Ground-state bootstrap of coupled anharmonic modes

On the whole of ℝ², with ħ = 1, H = ½(p_x² + p_y²) + V and
  V = 0.5x² + 0.5x⁴ − 2y² + y⁴ + x³ + 0.1xy³ + 2y.
Bound the ground energy E₀ on both sides.

Bounds, including derived ones, are rounded outwards (lower ones down, upper ones up). Widths, growth factors and percentages come from the printed numbers, and keep two significant digits.

The partial derivatives of V are
  V_x = 2x³ + 0.1y³ + 3x² + x
  V_y = 0.3xy² + 4y³ − 4y + 2
Stationarity, ⟨[H, O]⟩ = 0, gives
  O = xp_x: ⟨p_x²⟩ = 2⟨x⁴⟩ + 0.1⟨xy³⟩ + 3⟨x³⟩ + ⟨x²⟩
  O = yp_y: ⟨p_y²⟩ = 0.3⟨xy³⟩ + 4⟨y⁴⟩ − 4⟨y²⟩ + 2⟨y⟩
  O = p_x: 2⟨x³⟩ + 0.1⟨y³⟩ + 3⟨x²⟩ + ⟨x⟩ = 0
  O = p_y: 0.3⟨xy²⟩ + 4⟨y³⟩ − 4⟨y⟩ + 2 = 0
So E₀ = ⟨ε⟩, with ε = 1.5x⁴ + 0.3xy³ + 3y⁴ + 2.5x³ + x² − 4y² + 3y.

Every state has ⟨O†O⟩ ≥ 0, and the ground state also has ⟨O†[H, O]⟩ ≥ 0, as O cannot lower its energy. For O = ∂_x + W, with a polynomial W, these are ⟨P⟩ ≥ 0 and ⟨N⟩ ≥ 0, where
  P = xV_x + W² − W_x, N = ½V_xx − 2WV_x + 0.5|∇W|², and likewise in the other variables.

From below:
  O = ∂_x + 0.4 + 0.9x + 0.1y + 0.1x²: P₁ = 2.01x⁴ + 0.1xy³ + 3.18x³ + 0.02x²y + 1.89x² + 0.18xy + 0.01y² + 0.52x + 0.08y − 0.74
  O = ∂_y + 1.8 + 0.2y − 0.1xy − 1.4y²: P₂ = 0.01x²y² + 0.58xy³ + 5.96y⁴ − 0.04xy² − 0.56y³ − 0.36xy − 9y² + 0.1x + 5.52y + 3.04
  ε − 0.49P₁ − 0.49P₂ + 0.02V_x = 0.5151x⁴ − 0.0049x²y² − 0.0332xy³ + 0.0796y⁴ + 0.9818x³ − 0.0098x²y + 0.0196xy² + 0.2764y³ + 0.1339x² + 0.0882xy + 0.4051y² − 0.2838x + 0.256y − 1.127
This equals −1.28 + vᵀGv, where the positive pivots of G's Gaussian elimination show that it is a sum of squares:
  v = (y², xy, x², y, x, 1), G = [0.0796, −0.0166, −0.0304, 0.1382, −0.0196, 0.0441; −0.0166, 0.0559, 0, 0.0294, 0.0406, 0.032; −0.0304, 0, 0.5151, −0.0455, 0.4909, −0.194; 0.1382, 0.0294, −0.0455, 0.3169, 0.0121, 0.128; −0.0196, 0.0406, 0.4909, 0.0121, 0.5219, −0.1419; 0.0441, 0.032, −0.194, 0.128, −0.1419, 0.153], pivots ≈ 0.080, 0.052, 0.50, 0.012, 0.012, 0.010
Hence E₀ ≥ −1.28.

From above:
  O = ∂_x + 2.1x: N₃ = −8.4x⁴ − 0.42xy³ − 12.6x³ − 1.2x² + 3x + 2.705
  O = ∂_y + 1.9y: N₄ = −1.14xy³ − 15.2y⁴ + 0.3xy + 21.2y² − 7.6y − 0.195
  −ε − 0.2N₃ − 0.4N₄ + 0.1V_x + V_y = 0.18x⁴ + 0.24xy³ + 3.08y⁴ + 0.22x³ + 0.3xy² + 4.01y³ − 0.46x² − 0.12xy − 4.48y² − 0.5x − 3.96y + 1.537
This equals −1.8 + vᵀGv:
  v = (y², xy, x², y, x, 1), G = [3.08, 0.12, −0.018, 2.005, 0.07, −2.92; 0.12, 0.036, 0, 0.08, −0.0137, −0.119; −0.018, 0, 0.18, 0.0137, 0.11, −0.275; 2.005, 0.08, 0.0137, 1.36, 0.059, −1.98; 0.07, −0.0137, 0.11, 0.059, 0.09, −0.25; −2.92, −0.119, −0.275, −1.98, −0.25, 3.337], pivots ≈ 3.1, 0.031, 0.18, 0.051, 0.012, 0.061
Hence E₀ ≤ 1.8.

Give weight 1 to x and y and weight 2 to each momentum. Both conditions, for all O up to a total weight, and stationarity, for products of two such O, form a semidefinite program in the moments. Its least and greatest ⟨H⟩ bound E₀, and its duals are checked exactly. The width between the bounds is relative to the zero-point energy, E₀ − min V ≈ 2.20.

constraints | free moments | lower | upper | width | seconds
⟨V⟩ with position moments only | 14 | −3.2183 | none | — | 0.02
weight 2, without ⟨O†[H, O]⟩ ≥ 0 | 11 | −1.22 | none | — | 0.03
weight 2 (8 operators) | 17 | −1.22 | 0.97 | 1.0 | 0.03
weight 3 (16 operators) | 35 | −1.0218 | −0.88 | 0.064 | 0.1
weight 4 (30 operators) | 52 | −1.01653 | −1.0135 | 0.0014 | 0.6
weight 5 (50 operators) | 85 | −1.0163242 | −1.016306 | 8.3×10⁻⁶ | 3
weight 6 (80 operators) | 115 | −1.01632283 | −1.01632277 | 2.7×10⁻⁸ | 21

Trial states give E₀ ≤ −1.0145 (Hartree product) and E₀ ≤ −1.01632280 (44 oscillator states a variable). The bootstrap's upper bound passes the first at weight 5.

With constraints left out at weight 4, each bound's distance from the opposite end of the best interval, [−1.01632283, −1.01632280], grows by the factor in brackets:

restriction | lower | upper
momenta appear in no product | −1.0252 (×43) | 0.97 (×700)
no product of two momenta | −1.01694 (×3.0) | −1.0129 (×1.2)
⟨O†O⟩ only to weight 3 | −1.0208 (×22) | −0.965 (×18)
no O of weight 4 acts on x | −1.0194 (×15) | −0.985 (×11)
no O of weight 4 acts on y | −1.0190 (×13) | −0.91 (×38)

The same constraints bound other means. The further columns are uncertified.

mean of | certified at weight 4 | a loose optimum at weight 2, without ⟨O†[H, O]⟩ ≥ 0 | Hartree product state
x | [−0.4073, −0.4057] | −0.45 | −0.41
y | [−0.9810, −0.9790] | −0.98 | −0.98
x² | [0.5619, 0.5650] | 0.80 | 0.56
y² | [1.1440, 1.1459] | 1.13 | 1.14
xy | [0.3866, 0.3890] | 0.43 | 0.40
x⁴ | [0.8688, 0.8733] | 1.14 | 0.87
p_x² | [0.65189, 0.65276] | 0.42 | 0.65

The covariance of x and y is in [−0.0130, −0.0081], so they are anticorrelated. A Gaussian with variances 0.37 and 0.16, centred at (−0.42, −1), gives E₀ ≤ −0.9523, above the best upper bound by 2.9% of the zero-point energy. The harmonic approximation min V + ½Σω, with min V ≈ −3.218 and ω ≈ 1.34, 3.62, gives −0.738, which is provably too high.